Moment hierarchy for the mixed-spin (1/2, 5/2) Heisenberg model on the anisotropic kagome lattice, J = (0.5, 1)

Spins 1/2 (A sites) and 5/2 (B sites) sit on the infinite anisotropic kagome lattice. Its 2D cell has three sites (A, B1, B2), and B1(0,1) is B1 shifted by (0,1) cells. Each cell's six bonds form two symmetry classes:
class 1, J₁ = 0.5: A–B1, A–B1(0,1), A–B2, A–B2(−1,1) (making a connected net)
class 2, J₂ = 1: B1–B2, B1–B2(−1,0) (making chains)
H = Σ J Sᵢ·Sⱼ counts each bond once, with ħ = 1. Bound the ground-state energy per site, e.

Bounds and proved ranges are rounded outwards (lower ends down, upper ends up). Gaps and percentages come from the printed numbers.

Let c₁, c₂ be the means of ⟨S·S⟩ over each class. Then e = (2/3)c₁ + (2/3)c₂. Squares give a first bound. Their four-spin terms cancel by S×S = iS, and an unbonded pair is given its extreme S·S.
Let S be B1's spin, and L₁ the sum over A, A(0,−1) and L₂ the sum over B2, B2(−1,0). For U = −6.2 S − 1.7 L₁ − 2.5 L₂ + iS×(0.7 L₁ + L₂) and V = 15.6 + S·(0.7 L₁ + L₂),
  0 ≤ U†·U + V² = 579.71 + 48.73 S·L₁ + 68.6 S·L₂ + 7.1775 L₁² + 20.75 L₁·L₂ + 15L₂².
On average S·L₁ = 2c₁, S·L₂ = 2c₂, L₁² ≤ 2, L₁·L₂ ≤ 2.5 + 2c₁ and L₂² ≤ 30, so 138.96 c₁ + 137.2 c₂ ≥ −1095.94.
Multiplying by 0.004798 gives e ≥ −5.25833 + R, with the remainder R = −0.00007 c₁ + 0.00839 c₂ (rounded away from zero). Since c₁ ≤ 5/4 and c₂ ≥ −35/4, R ≥ −0.0735. So e ≥ −5.3319.

Any state bounds e from above. These repeat a unit along the given cell vectors, perhaps with commuting or disjoint gates on top, so that interval arithmetic can evaluate them on the infinite lattice.
optimized unit | repeated by | e ≤
three unentangled spins | (1,0) (0,1) | −4.1875 + 10⁻⁶
three spins with 6 commuting gates exp(−iθSᶻSᶻ), one a bond, in local axes | (1,0) (0,1) | −4.6353
one 8-site and one 7-site cluster | (2,−3) (1,1) | −4.6420
one 8-site and one 7-site cluster joined by two 3-site and two 2-site gates | (2,1) (1,−2) | −4.7827

The matrix ⟨P†Q⟩ over any list of operators is positive semidefinite in every state. A ground state averaged over symmetries keeps its energy, so entries can be equated under translations and 4 point operations, and many vanish or coincide by spin symmetries and time reversal. Optimizing over the remaining entries, or moments, is a semidefinite program, whose dual certificate is verified in interval arithmetic. Lists are centred on A and B1, with 1 included, and reach is the sum of an operator's sites' distances from the centre, in bonds. For example, with A, B1, B2 as sites 0 to 2, the matrix's real part, summed over components, includes
P \ Q | S₀ | S₁ | S₂ | iS₀×S₁ | iS₀×S₂
S₀ | 3/4 | c₁ | c₁ | −c₁ | −c₁
S₁ | c₁ | 35/4 | c₂ | c₁ | 0
S₂ | c₁ | c₂ | 35/4 | 0 | c₁
iS₀×S₁ | −c₁ | c₁ | 0 | 35/8 − (1/2)c₁ | (1/2)c₂
iS₀×S₂ | −c₁ | 0 | c₁ | (1/2)c₂ | 35/8 − (1/2)c₁

rung | operators added (how many at each centre) | moments | e ≥ | relative gap to −4.7827 | uncertified c₁, c₂ | seconds
1 | Sᵢ to reach 1 (5+5) | 7 | −5.8959 | 23% | −0.19, −8.66 | <0.1
2 | Sᵢ to reach 4 (45+45) | 88 | −5.8959 | 23% | −0.19, −8.66 | <0.1
3 | Sᵢ·Sⱼ on bonds to reach 4 (18+18) | 141 | −5.8959 | 23% | −0.19, −8.66 | <0.1
4 | Sᵢ×Sⱼ on bonds to reach 6 (44+44) | 409 | −4.9424 | 3.3% | −0.19, −7.22 | 0.3
5 | rank-2 SᵢSⱼ on bonds to reach 4 (18+18) | 409 | −4.9424 | 3.3% | −0.19, −7.22 | 0.3
6 | products of spins two steps apart to reach 3 (60+60) | 1043 | −4.9280 | 3.0% | −0.17, −7.22 | 1
7 | three-spin products to reach 2 (24+24) | 1333 | −4.9086 | 2.6% | −0.14, −7.22 | 2
8 | Sᵢ to reach 8 (163+163); Sᵢ·Sⱼ on bonds to reach 10 (118+118); Sᵢ×Sⱼ on bonds to reach 10 (118+118); rank-2 SᵢSⱼ on bonds to reach 10 (118+118); products of spins two steps apart to reach 4 (114+114); three-spin products to reach 5 (104+104) | 6935 | −4.8799 | 2.0% | −0.14, −7.18 | 160
Rank 2 is the symmetric traceless part of the tensor product, and pairs two steps apart get all three products. Three-spin products live on connected triples, as Sᵢ(Sⱼ·Sₖ) and Sᵢ·(Sⱼ×Sₖ). The levels of a two-arm star require 2c₂ ≥ −15, but rungs 1, 2 and 3 have −17.32, −17.32 and −17.32. Rung 4 has −14.44.

Starting from rung 7's −4.9086, each group of operators is either dropped or extended by one shell, and the extensions' gains were used to choose rung 8:
operators | e ≥ if dropped | next reach (how many) | moments | e ≥ if extended
Sᵢ | −4.9617 | 5 (67+67) | 1613 | −4.8991
Sᵢ·Sⱼ on bonds | −4.9167 | 5 (34+34) | 1455 | −4.9072
Sᵢ×Sⱼ on bonds | −4.9650 | 7 (64+64) | 1645 | −4.8963
rank-2 SᵢSⱼ on bonds | −4.9086 | 5 (34+34) | 1455 | −4.9086
products of spins two steps apart | −4.9184 | 4 (114+114) | 1857 | −4.9066
three-spin products | −4.9280 | 3 (56+56) | 1612 | −4.9017
Dropping Sᵢ×Sⱼ on bonds costs most, 0.0564 or 45% of that rung's gap. Of the extensions that were run, that of Sᵢ×Sⱼ on bonds gains most, 0.0123 or 9.8% of that rung's gap.

Rung 8 raises the −5.3319 worked out above to −4.8799, with a separate certificate that isn't printed. So −4.8799 ≤ e ≤ −4.7827, which is 0.5952 to 0.6924 below the unentangled state's −4.1875. Diagonalizing 9 sites with periods (1,1) (1,−2) gives an uncertified −4.9163, which the lower bound rules out for the infinite lattice. Minimizing and maximizing a mean under rung 7 and e ≤ −4.7827 bounds it too.
symmetry-averaged mean | rung 8, uncertified | best trial state | proved range
c₁ | −0.140 | −0.092 | −0.370 to 0.089
c₂ | −7.180 | −7.082 | −7.293 to −6.804
S·S on A–B1(1,0) (2 steps) | 0.214 | not run | −0.367 to 0.686
S·S on A–A(0,1) (2 steps) | −0.216 | not run | ≥ −0.371
S·S on A–A(1,0) (3 steps) | 0.091 | not run | no restriction
S·S on A–B1(−1,0) (3 steps) | −0.266 | not run | −1.125 to 0.639
S·S on A–A(1,1) (4 steps) | 0.069 | not run | not run

At other values of J₁, rung 7 and a state with commuting gates, its repeating unit and angles chosen afresh for each row, give these bounds, beside the rung's uncertified means:
J₁ | e ≥ | e ≤ | relative gap | c₁ | c₂ | S·S on A–B1(1,0)
−0.1 | −4.8637 | −4.6046 | 5.6% | 0.03 | −7.29 | −0.04
0.1 | −4.8638 | −4.6046 | 5.6% | −0.03 | −7.29 | 0.04
0.3 | −4.8787 | −4.6147 | 5.7% | −0.08 | −7.27 | 0.12
0.7 | −4.9535 | −4.6663 | 6.2% | −0.20 | −7.15 | 0.28
0.9 | −5.0135 | −4.7074 | 6.5% | −0.25 | −7.06 | 0.35
1.3 | −5.1773 | −4.8181 | 7.5% | −0.36 | −6.83 | 0.40